Density-matrix bounds for Br₂⁺ as its bond stretches, (9e, 6o)

The bond length is set to r = 1.9, 2.21, 2.7, 3.2, 3.8, 4.4 and 5.5 Å. At each point H is the Coulomb Hamiltonian of 9 electrons in the 6 natural orbitals of a ²B₂g CASSCF/def2-SVP solution, with 30 inner orbitals (8 ag, 1 b₁g, 3 b₂g, 3 b₃g, 1 au, 8 b₁u, 3 b₂u, 3 b₃u) kept full. The orbitals are instead those of ²B₁g at 3.8, 4.4 and 5.5 Å. This finite model is defined by its integrals in double precision, and its lower bounds say nothing about the continuum.

Orbitals at 2.21 Å (D2h labels; main atomic weights):
1 (b₂u): π; Br 4p 99%
2 (b₃g): π*; Br 4p 100%
3 (b₃u): π; Br 4p 99%
4 (ag): σ; Br 4p 96%
5 (b₂g): π*; Br 4p 100%
6 (b₁u): σ*; Br 4p 92%

E(r) is H's lowest doublet eigenvalue, in millihartree (mEh) from −5143.800 hartree. The correlation energy will mean its depth below Φ, the high-spin determinant of these orbitals with most weight in that state (or the lowest, where none has any). How do the lower bounds hold up along this path, and what do they prove about its shape?

Energy bounds are rounded outwards (lower ones down, upper ones up). The gaps and percentages that follow come from the printed numbers, and are rounded up where marked ≤.

⟨H⟩ is linear in the one- and two-electron density matrices (the moments), so its minimum under conditions that every state obeys is a lower bound, here certified in interval arithmetic. The minimizing moments are called the optimum. With annihilators a, occupations n = a†a and their total N, ⟨B†B⟩ ≥ 0 for any linear combination B of monomials aa (D), a†a† (Q) or a†a (G). For aaa (T1) or a†aa (T2), the three-electron terms cancel in ⟨B†B + BB†⟩ ≥ 0. With S_z = S = 1/2, the sum rules are ⟨X(N↑ − 5)⟩ = ⟨X(N↓ − 4)⟩ = ⟨XS₊⟩ = 0 for X = 1 or a†a.

Full CI gives the trial state Ψ, which is numerically exact, so the gaps below are the lower bounds' own slack.
r | state | natural occupations | weight of Φ | correlation energy | E ≤
1.9 Å | ²B₂g | 2.00 2.00 1.99 1.97 1.01 0.03 | 0.98 | 22.1 | 32.551
2.21 Å | ²B₂g | 2.00 2.00 1.97 1.94 1.03 0.06 | 0.95 | 38.9 | −39.032
2.7 Å | ²B₂g | 2.00 1.99 1.91 1.85 1.08 0.16 | 0.88 | 72.7 | −13.72
3.2 Å | ²B₂g | 1.99 1.98 1.86 1.74 1.13 0.30 | 0.79 | 108 | 25.6
3.8 Å | ²B₁g | 1.90 1.52 1.52 1.48 1.48 1.10 | < 0.01 | 87.8 | 39.5
4.4 Å | ²B₁g | 1.83 1.52 1.52 1.48 1.48 1.17 | < 0.01 | 87.1 | 48.5
5.5 Å | ²B₁g | 1.77 1.51 1.51 1.49 1.49 1.23 | < 0.01 | 84.9 | 54.2
At 3.8 Å, 4.4 Å and 5.5 Å, Φ is a poor reference. It may lie well above the Hartree–Fock determinant, which would make the relative gaps there look smaller.

Lower bounds, with each gap as a share of the correlation energy:
r | DQ | DQG | DQG+T1 | DQG+T1+T2
1.9 Å | 4.9 (125%) | 32.181 (1.7%) | 32.345 (0.93%) | 32.550 (≤ 0.0046%)
2.21 Å | −95.0 (144%) | −40.591 (4.0%) | −40.258 (3.2%) | −39.033 (≤ 0.0026%)
2.7 Å | −135.7 (168%) | −22.08 (11%) | −21.81 (11%) | −17.70 (5.5%)
3.2 Å | −166.3 (178%) | −5.8 (29%) | −5.8 (29%) | −1.9 (25%)
3.8 Å | −207 (281%) | −9.2 (55%) | −9.2 (55%) | −9.1 (55%)
4.4 Å | −225 (314%) | −14.6 (72%) | −14.6 (72%) | −14.6 (72%)
5.5 Å | −247 (355%) | −19.7 (87%) | −19.7 (87%) | −19.7 (87%)
mean seconds | 0.03 | 0.06 | 0.1 | 0.4

Next is the DQG optimum, uncertified. An eigenvalue is the least value of a condition's mean square over B with coefficients of norm 1 (– if above −10⁻⁵). At 2.7 Å, 3.2 Å, 3.8 Å, 4.4 Å and 5.5 Å another doublet is so close that the optimum may resemble a mixture of states.
r | DQG gap | largest difference from Ψ's occupations | T1 eigenvalue | T2 eigenvalue | gap closed by T1
1.9 Å | 0.370 | 0.0014 | −0.00085 | −0.0012 | 44%
2.21 Å | 1.559 | 0.0087 | −0.0027 | −0.0036 | 21%
2.7 Å | 8.36 | 0.12 | −0.011 | −0.020 | 3.2%
3.2 Å | 31.4 | 0.57 | −0.0064 | −0.059 | 0%
3.8 Å | 48.7 | 0.85 | −0.021 | −0.10 | 0%
4.4 Å | 63.1 | 0.83 | −0.0099 | −0.021 | 0%
5.5 Å | 73.9 | 0.77 | −0.0021 | −0.0037 | 0%

At 2.21 Å, Ψ has the leading weights |222210⟩ 0.951, |221121⟩ 0.033, |222012⟩ 0.013 (digits are occupations of that point's natural orbitals, in order). The DQG optimum violates T2, for example on orbitals 3 [π], 4 [σ] and 6 [σ*]. Take B₁ = a†₆↑a₄↓a₃↓ and B₂ = a†₄↑a₆↓a₃↓ (braces are anticommutators).
rounded mean of | Ψ | DQG
{B₁†, B₁} = n₃↓n₄↓(1−n₆↑) + (1−n₃↓)(1−n₄↓)n₆↑ = n₆↑ + n₃↓n₄↓ − n₃↓n₆↑ − n₄↓n₆↑ | 0.9512 | 0.9470
{B₂†, B₂} = n₃↓(1−n₄↑)n₆↓ + (1−n₃↓)n₄↑(1−n₆↓) | 0.0134 | 0.0146
{B₁†, B₂} = −[n₃↓ + (1−n₃↓)]a†₄↑a†₄↓a₆↓a₆↑ = −a†₄↑a†₄↓a₆↓a₆↑ | 0.1128 | 0.1223
In the last column the cross term's size exceeds the Cauchy–Schwarz limit √(0.9470×0.0146) = 0.1176. For B = B₁ − 7B₂, ⟨B†B + BB†⟩ = 0.9470 + 49×0.0146 − 14×0.1223 = −0.0498, against 0.0286 in Ψ. Alone, this 2×2 block gives E ≥ −40.514, closing 4.9% of the gap.

That optimum also violates T1, for example on orbitals 3 [π], 4 [σ], 5 [π*] and 6 [σ*]. Take B₁ = a₄↓a₄↑a₃↓, B₂ = a₆↑a₅↓a₄↓ and B₃ = a₆↓a₆↑a₃↓.
rounded mean of | Ψ | DQG
{B₁†, B₁} = n₃↓n₄↑n₄↓ + (1−n₃↓)(1−n₄↑)(1−n₄↓) = 1 − n₃↓ − n₄↑ − n₄↓ + n₃↓n₄↑ + n₃↓n₄↓ + n₄↑n₄↓ | 0.9528 | 0.9488
{B₂†, B₂} = n₄↓n₅↓n₆↑ + (1−n₄↓)(1−n₅↓)(1−n₆↑) | 0.0194 | 0.0215
{B₃†, B₃} = n₃↓n₆↑n₆↓ + (1−n₃↓)(1−n₆↑)(1−n₆↓) | 0.0150 | 0.0164
{B₁†, B₂} = [n₄↓ + (1−n₄↓)]a†₃↓a†₄↑a₆↑a₅↓ = a†₃↓a†₄↑a₆↑a₅↓ | 0.1350 | 0.1437
{B₁†, B₃} = [n₃↓ + (1−n₃↓)]a†₄↑a†₄↓a₆↓a₆↑ = a†₄↑a†₄↓a₆↓a₆↑ | −0.1128 | −0.1223
{B₂†, B₃} = −[n₆↑ + (1−n₆↑)]a†₄↓a†₅↓a₆↓a₃↓ = −a†₄↓a†₅↓a₆↓a₃↓ | −0.0160 | −0.0174
For B = B₁ − 4B₂ + 3B₃, the last column gives ⟨B†B + BB†⟩ = 0.9488 + 16×0.0215 + 9×0.0164 − 8×0.1437 − 6×0.1223 + 24×0.0174 = −0.0254, against 0.0254 in Ψ. Alone, this 3×3 block gives E ≥ −40.564, closing 1.7% of the gap.

At 5.5 Å, where the DQG gap is largest in mEh, Ψ has the leading weights |212121⟩ 0.383, |221211⟩ 0.383, |122112⟩ 0.129. The DQG optimum violates T1, for example on orbitals 3 [π] and 4 [π*]. For B = a₄↓a₄↑a₃↓, {B†, B} = n₃↓n₄↑n₄↓ + (1−n₃↓)(1−n₄↑)(1−n₄↓) = 1 − n₃↓ − n₄↑ − n₄↓ + n₃↓n₄↑ + n₃↓n₄↓ + n₄↑n₄↓ has the mean 0.2154 in Ψ, but −0.0014 in that optimum. Alone, this inequality gains next to nothing.

That optimum also violates T2, for example on orbitals 2, 3 [π] and 5 [π*]. For B = a†₃↓a₅↑a₂↓, {B†, B} = n₂↓(1−n₃↓)n₅↑ + (1−n₂↓)n₃↓(1−n₅↑) = n₃↓ − n₂↓n₃↓ + n₂↓n₅↑ − n₃↓n₅↑ has the mean 0.018 in Ψ, but −0.003 in that optimum. Alone, this inequality gains next to nothing.

One point's lower bound and another's upper bound enclose E(5.5 Å) − E(2.21 Å), which the trial energies put at 93.232.
conditions | at least | at most | width over that
DQG | −19.7 − (−39.032) = 19.332 | 54.2 − (−40.591) = 94.791 | 81%
DQG+T1 | −19.7 − (−39.032) = 19.332 | 54.2 − (−40.258) = 94.458 | 81%
DQG+T1+T2 | −19.7 − (−39.032) = 19.332 | 54.2 − (−39.033) = 93.233 | 79%
DQG proves that 2.21 Å is the lowest of these points in this orbital space, whereas DQ cannot rule out 2.7 Å, 3.2 Å, 3.8 Å, 4.4 Å or 5.5 Å.